Casimir bounds for Mn₁₃ as a 13-site fragment of the face-centred cubic lattice

All 13 sites are Mn²⁺ (s = 5/2). H = Σ J Sᵢ·Sⱼ over 26 bonds (model values, cm⁻¹):
J = 4 on the path 1–2–…–5, the path 9–10–…–13, 1–3, 1–4, 2–5, 3–5, 3–8, 4–7, 4–8, 5–7, 5–8, 6–9, 6–10, 6–11, 7–9, 7–10, 9–11, 9–12, 10–13, 11–13
Bound E₀, the lowest of its 1.3×10¹⁰ energies, by splitting H into solvable pieces.

Bounds, including those in the coupled state's steps, are rounded outwards (lower ones down, upper ones up). Gaps, the slack and its shares come from the printed numbers.

If H is a sum of pieces, E₀ is at least the sum of their lowest eigenvalues. S(A) sums the spins on the sites A, so S(A)² = Σ s(s+1) + 2Σ Sᵢ·Sⱼ. Two such spins of sizes a and b, coupled to c (written a ⊗ b → c), have S(A)·S(B) = [c(c+1) − a(a+1) − b(b+1)]/2. Images are under the 8 symmetries generated by (9 10)(12 13), (1 2)(4 5) and (1 12)(2 13)(3 11)(4 9)(5 10)(6 8).

Minimizing each bond, E₀ ≥ −26×4×(5/2)×(5/2 + 1) = −910. That would need S₃·S(1,2,4,5,8) = −5×8.75 = −43.75, below its minimum −33.75.

A star is a site with some of its neighbours. A linear program shares the couplings among stars:
  2 S₃·S(1,2,4,5,8) ≥ −2×(5/2)×(25/2 + 1) = −67.5; likewise S₁₁·S(6,9,10,12,13)
  2 S₄·S(1,3,5,7,8) ≥ −2×(5/2)×(25/2 + 1) = −67.5; likewise S₅·S(2,3,4,7,8), S₉·S(6,7,10,11,12) and S₁₀·S(6,7,9,11,13)
  2 S₇·S(4,5,9,10) ≥ −2×(5/2)×(10 + 1) = −55
  2 S₁·S(2,3,4) ≥ −2×(5/2)×(15/2 + 1) = −42.5; likewise S₂·S(1,3,5), S₁₂·S(9,11,13) and S₁₃·S(10,11,12)
  2 S₆·S(9,10,11) ≥ −2×(5/2)×(15/2 + 1) = −42.5; likewise S₈·S(3,4,5)
Pairs in several pieces get their full J: 2×2 = 4 on 1–2, 1–3, 1–4, 3–4, 3–8, 4–5, 4–7, 4–8 (and pairs equivalent by symmetry). So E₀ ≥ −2×67.5 − 4×67.5 − 55 − 4×42.5 − 2×42.5 = −715. No weights do better: ⟨Sᵢ·Sⱼ⟩ = −8.75 on 1–2, 3–8; −6.25 on 1–3, 1–4, 3–4, 4–8; −8.125 on 4–5; −6.875 on 4–7 (and images) obeys all such inequalities at this energy. But it makes S(3,4,5,8)² = 35 + 2×(−4×6.25 − 8.75 − 8.125) = −48.75, below its minimum 0.

Adding triangles and tetrahedra:
  2 S(3,4,5,8)² ≥ 0; likewise S(6,9,10,11)²
  2 S(1,2,3)² ≥ 2×(1/2)×(3/2) = 1.5; likewise S(11,12,13)²
  4 S₄·S(1,7) ≥ −4×(5/2)×(5 + 1) = −60; likewise S₅·S(2,7), S₉·S(7,12) and S₁₀·S(7,13)
Subtract the squares' s(s+1) terms, 28×8.75 = 245. So E₀ ≥ 2×1.5 − 4×60 − 245 = −482. Bicliques such as S(1,5)·S(2,3,4) gain nothing.

S(A)², S(B)² and S(A)·S(B) commute, so mixed pieces are solvable too, bonded or not:
  2.6 S₁·S(2,3,4) + 0.6 S(2,3,4)² is least at 5/2 ⊗ 9/2 → 2: 2.6×(−13.75) + 0.6×24.75 = −20.9 [4 images]
  −1.2 S(1,4)·S(2,5) + 0.5 S(1,4)² + 0.5 S(2,5)² is least at 5 ⊗ 5 → 10: −1.2×25 + 0.5×30 + 0.5×30 = 0 [2 images]
  4 S₆·S(9,10,11) + 1.3 S(9,10,11)² is least at 5/2 ⊗ 7/2 → 1: 4×(−11.25) + 1.3×15.75 = −24.525 [2 images]
  0.2 S₃·S(1,4) + 0.2 S(1,4)² is least at 5/2 ⊗ 1 → 3/2: 0.2×(−3.5) + 0.2×2 = −0.3 [4 images]
  4 S₇·S(4,5) + 1.3 S(4,5)² is least at 5/2 ⊗ 3 → 1/2: 4×(−10) + 1.3×12 = −24.4 [2 images]
Pairs in several pieces get their full J: 2×2.6 − 1.2 = 4 on 1–2, 4–5; 2.6 + 1.2 + 0.2 = 4 on 1–3, 3–4; 2.6 + 1 + 0.4 = 4 on 1–4; 1.2 − 1.2 = 0 on 1–5 (and pairs equivalent by symmetry). Subtract the squares' s(s+1) terms, 25.8×8.75 = 225.75. So E₀ ≥ −4×20.9 − 2×24.525 − 4×0.3 − 2×24.4 − 225.75 = −408.4.

Any state's mean energy bounds E₀ from above. A collinear state with 2, 3, 4, 9, 10, 11 down frustrates 2–3, 3–4, 5–7, 5–8, 9–10, 9–11, 10–11, 12–13 and gives −18×25 + 8×25 = −250. In a coupled state Sᵢ acts as gᵢS(A) (projection theorem), with g = 1 at first. Joining A to B adds the energy K times the product S(A)·S(B), where K = Σ J gᵢgⱼ over the bonds between them:
  Align S(1,5) to 5: g = 1/2.
  Align S(9,13) to 5: g = 1/2.
  Align S(10,12) to 5: g = 1/2.
  S(1,5) with S₂, 5 ⊗ 5/2 → 5/2: product (8.75 − 30 − 8.75)/2 = −15, K = 2×4×(1/2) = 4, energy −60; g scales by (30 − 15)/8.75 = 12/7 and −5/7.
  S(9,13) with S(10,12), 5 ⊗ 5 → 2: product (6 − 30 − 30)/2 = −27, K = 4×4×(1/2)×(1/2) = 4, energy −108; g scales by 1/2 and 1/2.
  S₃ with S₈, 5/2 ⊗ 5/2 → 2: product (6 − 8.75 − 8.75)/2 = −5.75, K = 4, energy −23; g scales by 1/2 and 1/2.
  S₆ with S(9,10,12,13), 5/2 ⊗ 2 → 9/2: product (24.75 − 8.75 − 6)/2 = 5, K = 2×4×(1/4) = 2, energy 10; g scales by (8.75 + 5)/24.75 = 5/9 and 4/9.
  S(6,9,10,12,13) with S₁₁, 9/2 ⊗ 5/2 → 2: product (6 − 24.75 − 8.75)/2 = −13.75, K = 4×(5/9) + 4×4×(1/9) = 4, energy −55; g scales by (24.75 − 13.75)/6 = 11/6 and −5/6.
  S(3,8) with S₇, 2 ⊗ 5/2 → 9/2: product (24.75 − 6 − 8.75)/2 = 5, K = 0, energy 0; g scales by (6 + 5)/24.75 = 4/9 and 5/9.
  S(1,2,5) with S₄, 5/2 ⊗ 5/2 → 2: product (6 − 8.75 − 8.75)/2 = −5.75, K = 2×4×(6/7) = 48/7, energy −276/7; g scales by 1/2 and 1/2.
  S(1,2,4,5) with S(6,9…13), 2 ⊗ 2 → 4: product (20 − 6 − 6)/2 = 4, K = 0, energy 0; g scales by 1/2 and 1/2.
  S(1,2,4,5,6,9…13) with S(3,7,8), 4 ⊗ 9/2 → 1/2: product (0.75 − 20 − 24.75)/2 = −22, K = 3×4×(3/14)×(2/9) + 4×(−5/28)×(2/9) + 2×4×(2/9)×(1/4) + 4×(1/4)×(5/9) + 4×(3/14)×(5/9) + 2×4×(11/108)×(5/9) = 569/243, energy < −51.514.
So E₀ ≤ −60 − 108 − 23 + 10 − 55 − 276/7 − 51.514 < −326.94, with S = 1/2.

method | certified E₀ | relative gap to −362.22
26 bonds | ≥ −910.00 | 151%
+ 191 stars | ≥ −715.00 | 97.4%
+ 18 triangles and tetrahedra | ≥ −482.00 | 33%
+ 34 bicliques | ≥ −482.00 | 33%
14 pieces as above | ≥ −408.40 | 13%
best mixed pieces found on pairs, ≤ 6 connected sites, stars or bicliques (0.1 s) | ≥ −399.94 | 10%
SDP, ⟨O†O⟩ ≥ 0 for O linear in the spins (23 moments, <0.1 s) | ≥ −428.86 | 18%
SDP, O quadratic (632 moments, 0.4 s) | ≥ −372.09 | 2.7%
collinear | ≤ −250.00 | 31%
coupled | ≤ −326.94 | 9.7%
matrix-product state (80 multiplets kept, S = 5/2, 6 s) | ≤ −362.22 | 0

Uncertified ⟨Sᵢ·Sⱼ⟩, averaged over images, in the matrix-product state (coupled state in brackets): −4.53 (−7.13) on 1–2, −3.11 (−0.81) on 1–3, −6.51 (−6.48) on 1–4, 0.81 (−1.33) on 3–4, −5.71 (−6.69) on 3–8, −2.29 (−5.84) on 4–5, −4.08 (−2.04) on 4–7, −3.48 (0.06) on 4–8. The last split's slack, −362.22 + 408.4 = 46.18, divides among its pieces by how far their means in that state (from unrounded correlations) exceed their minima:
piece | mean | minimum | share with images
4 S₇·S(4,5) + 1.3 S(4,5)² | −15.85 | −24.4 | 37%
4 S₆·S(9,10,11) + 1.3 S(9,10,11)² | −18.3 | −24.525 | 27%
−1.2 S(1,4)·S(2,5) + 0.5 S(1,4)² + 0.5 S(2,5)² | 4.3 | 0 | 19%
2.6 S₁·S(2,3,4) + 0.6 S(2,3,4)² | −19.65 | −20.9 | 11%
0.2 S₃·S(1,4) + 0.2 S(1,4)² | 0.43 | −0.3 | 6%